A two-electron quantum dot, between two solvable couplings

Two electrons in ℝ² have H = ½(p₁² + p₂² + r₁² + r₂²) + V in oscillator units, with V = 5/r at distance r. In effective atomic units that is ω = 1/25. E is the lowest level with relative angular momentum 4 (a singlet) and an unexcited centre of mass.

Bounds are rounded outwards (lower ones down, upper ones up), and λ's fraction of the way between the solvable couplings is rounded down. Relative errors come from the printed numbers.

Write the state as f(r) times the free r⁴ exp(−r²/4). On f, H = 6 + K + V, and means ⟨…⟩ have the weight r⁹ exp(−r²/2). Here Krᵏ = k rᵏ − k(k + 8) rᵏ⁻². With V = λ/r and ε = E − 6, f = Σcₖrᵏ needs k(k + 8)cₖ = λcₖ₋₁ + (k − 2 − ε)cₖ₋₂, with c₀ = 1.

To end at degree 1 the series needs ε = 1, and then c₁ = (1/9)λ and c₂ = −1/20 + (1/180)λ². The largest zero of c₂, λ² = 9, λ ≈ 3.00000, gives the nodeless ground state f ≈ 1 + 0.3333r.

To end at degree 2 the series needs ε = 2, and then c₁ = (1/9)λ, c₂ = −1/10 + (1/180)λ² and c₃ = −(19/2970)λ + (1/5940)λ³. The largest zero of c₃, λ² = 38, λ ≈ 6.16441, gives likewise f ≈ 1 + 0.6849r + 0.1111r².

ε(λ) is concave, being a minimum of linear functions, and λ = 5 lies at least 0.63202 of the way from 3.00000 to 6.16441, so ε ≥ 1 + 0.63202 ≥ 1.6320. The two exact states, used as trial states, give the tangents 1 + 2 × 0.32445 ≤ 1.6489 and 2 − 1.16441 × 0.30802 ≤ 1.6414, whose slopes are their means of 1/r. The chord can be rescaled. Give the first problem 0.38 of the relative kinetic energy and 0.326 of the trap, and the second the rest. They use 3.00000(0.38³ × 0.326)^¼ + 6.16441(0.62³ × 0.674)^¼ ≈ 4.9997 of λ, so ε ≥ 6√(0.38 × 0.326) + 7√(0.62 × 0.674) − 5 ≥ 1.6368.

At λ = 5 itself, take ε = 1.551, the best from a scan, and stop at degree 2, working with exact coefficients and rounding only for display:
f ≈ 1 + (5/9)r + 0.061339r²
(K + V − 1.551)f ≈ 0.0005833r + 0.02754r².
Both are positive, so Barta gives ε ≥ 1.551.

⟨Krᵏ⟩ = 0 and ⟨r⟩ = μ = (315/128)√(π/2) ≈ 3.084328 give ⟨r²⟩ = 10, ⟨r³⟩ = 11μ and ⟨r⁴⟩ = 120. So Barta's unrounded f has ⟨f²⟩ ≈ 11.504, mean 1.551 + 0.08723034 and variance 0.00039809. The series ends at degree 3 with one change of sign at λ ≈ 3.144, where the second level is therefore at least 3, and it rises with λ, so Temple subtracts 0.00039809/(3 − 1.63823034).

Against the estimate ε ≈ 1.63802718 from 14 powers:
method | ε | relative error
chord | ≥ 1.6320 | 0.37%
rescaled chord | ≥ 1.6368 | 0.075%
series of degree 2 | ≥ 1.551 | 5.3%
Temple | ≥ 1.637938 | 0.0054%
better tangent | ≤ 1.6414 | 0.21%
mean of Barta's f | ≤ 1.63824 | 0.013%
Hence 7.637938 ≤ E ≤ 7.63824.